Exact dimer ground states of a spin-(½, ½, 1, 1) chain with two dimers per cell

Each cell n ∈ ℤ has spins aₙ, bₙ, cₙ and dₙ of lengths ½, ½, 1 and 1 (ħ = 1), in that order. With Tₙ = aₙ + bₙ and Uₙ = cₙ + dₙ,

H = D + λV, D = Σₙ [0.5 Tₙ² + Uₙ²], V = Σₙ [dₙ·Tₙ + aₙ₊₁·Uₙ].

Singlets on these dimers have energy 0. Bracket the range −λ₋ ≤ λ ≤ λ₊ in which no state is lower.

Bounds are rounded outwards (lower ones down, upper ones up). Percentages come from the printed bounds.

If C is a spin, or a sum of spins, outside a dimer of total spin T, and has length at most ℓ, then −r T²/2 ≤ C·T ≤ ℓ T²/2, with r = 1 for ℓ = ½ and ℓ + 1 otherwise, the triplet being the worst case. H ≥ 0 as long as each dimer's term in D pays for its terms in λV.

For λ > 0, the terms of V, grouped by dimer, obey dₙ·Tₙ ≥ −2 Tₙ²/2 and aₙ₊₁·Uₙ ≥ −Uₙ²/2, so λ₊ ≥ 1/2. H is also the sum of the translates of

0.5 T₁² + U₁² + λ[d₁·T₁ + a₂·U₁],

which on a₁…a₂ first turns negative at |λ| = 1.0661 for total spin ½, 1.3134 for 3/2 and 7.7989 for 5/2 (and no sooner for any other), so λ₊ ≥ 1.066.

Any state with ⟨λV⟩ < 0 wins once |λ| > ⟨D⟩/|⟨V⟩|. Trial states that gained little or nothing are left out. As a product state that repeats every two cells, couple b₁ + c₁ (spin 3/2) with d₁ to total spin ½, pointing up, so that ⟨b₁·d₁⟩ = −5/6, ⟨c₁·d₁⟩ = −5/3, ⟨bᶻ₁⟩ = 5/18, ⟨cᶻ₁⟩ = 5/9 and ⟨dᶻ₁⟩ = −1/3; likewise b₂ + c₂ with d₂, pointing down; point a₁ up and a₂ down. Per cell this has ⟨D⟩ = 14/9 and ⟨V⟩ = −10/9, so λ₊ ≤ 7/5. The best state of a finite run, with singlets elsewhere, gives λ₊ ≤ 1.2899 on a₁…d₁ (total spin 1), 1.2071 on a₁…b₂ (1), 1.1460 on a₁…d₂ (1) and 1.1326 on a₁…b₃ (1). Matrix-product states of bond dimension χ give λ₊ ≤ 1.6911/1.5500 ≤ 1.0911 (χ = 8) and 1.5548/1.4296 ≤ 1.0876 (χ = 16). Sharing each term among its copies in a cluster, equally or optimally, gives these lower bounds on λ₊:

best cluster tried of each length | equal shares | optimized | short of 1.0876 by | time
a₁…a₂ | 1.066 | 1.066 | 2.0% | 0.02 s
d₁…a₃ | 1.066 | 1.066 | 2.0% | 0.02 s
c₁…a₃ | 0.895 | 1.066 | 2.0% | 0.06 s
a₁…d₂ | 0.961 | 1.073 | 1.3% | 0.1 s
a₁…a₃ | 1.066 | 1.0780 | 0.88% | 0.6 s
d₁…a₄ | 1.066 | 1.0780 | 0.88% | 7 s

So 1.078 ≤ λ₊ ≤ 1.0876. The lower bound comes from the row a₁…a₃, and the upper from the state with χ = 16, by separate certificates that are not printed.

For λ < 0, the terms of −V, grouped by dimer, obey −dₙ·Tₙ ≥ −Tₙ²/2 and −aₙ₊₁·Uₙ ≥ −(1/2) Uₙ²/2, so λ₋ ≥ 1. H is also the sum of the translates of

0.5 T₁² + U₁² + λ[d₁·T₁ + a₂·U₁],

which on a₁…a₂ first turns negative at |λ| = 1.8080 for total spin ½, 1.5066 for 3/2, 2.3215 for 5/2 and 3.5000 for 7/2, so λ₋ ≥ 1.506.

As a product state that repeats every cell, couple b₁ + d₁ (spin 3/2) with c₁ to total spin ½, pointing up, so that ⟨b₁·c₁⟩ = −5/6, ⟨c₁·d₁⟩ = −5/3, ⟨bᶻ₁⟩ = 5/18, ⟨dᶻ₁⟩ = 5/9 and ⟨cᶻ₁⟩ = −1/3; point a₁ up. Per cell this has ⟨D⟩ = 14/9 and ⟨V⟩ = 8/9, so λ₋ ≤ 7/4. Finite runs give λ₋ ≤ 1.6686 on a₁…d₁ (total spin 1), 1.5905 on a₁…b₂ (1), 1.5467 on a₁…d₂ (1) and 1.5370 on a₁…b₃ (1). Matrix-product states give λ₋ ≤ 1.5925/1.0389 ≤ 1.5329 (χ = 4) and 1.5251/1.0019 ≤ 1.5223 (χ = 8). Clusters give these lower bounds on λ₋:

best cluster tried of each length | equal shares | optimized | short of 1.5223 by | time
a₁…a₂ | 1.506 | 1.506 | 1.1% | 0.02 s
d₁…a₃ | 1.506 | 1.506 | 1.1% | 0.03 s
c₁…a₃ | 1.304 | 1.507 | 1.0% | 0.07 s
a₁…d₂ | 1.392 | 1.509 | 0.87% | 0.2 s
a₁…a₃ | 1.506 | 1.5150 | 0.48% | 0.6 s
d₁…a₄ | 1.506 | 1.5150 | 0.48% | 5 s

So 1.515 ≤ λ₋ ≤ 1.5223. The lower bound comes from the row a₁…a₃, and the upper from the state with χ = 8, by separate certificates that are not printed.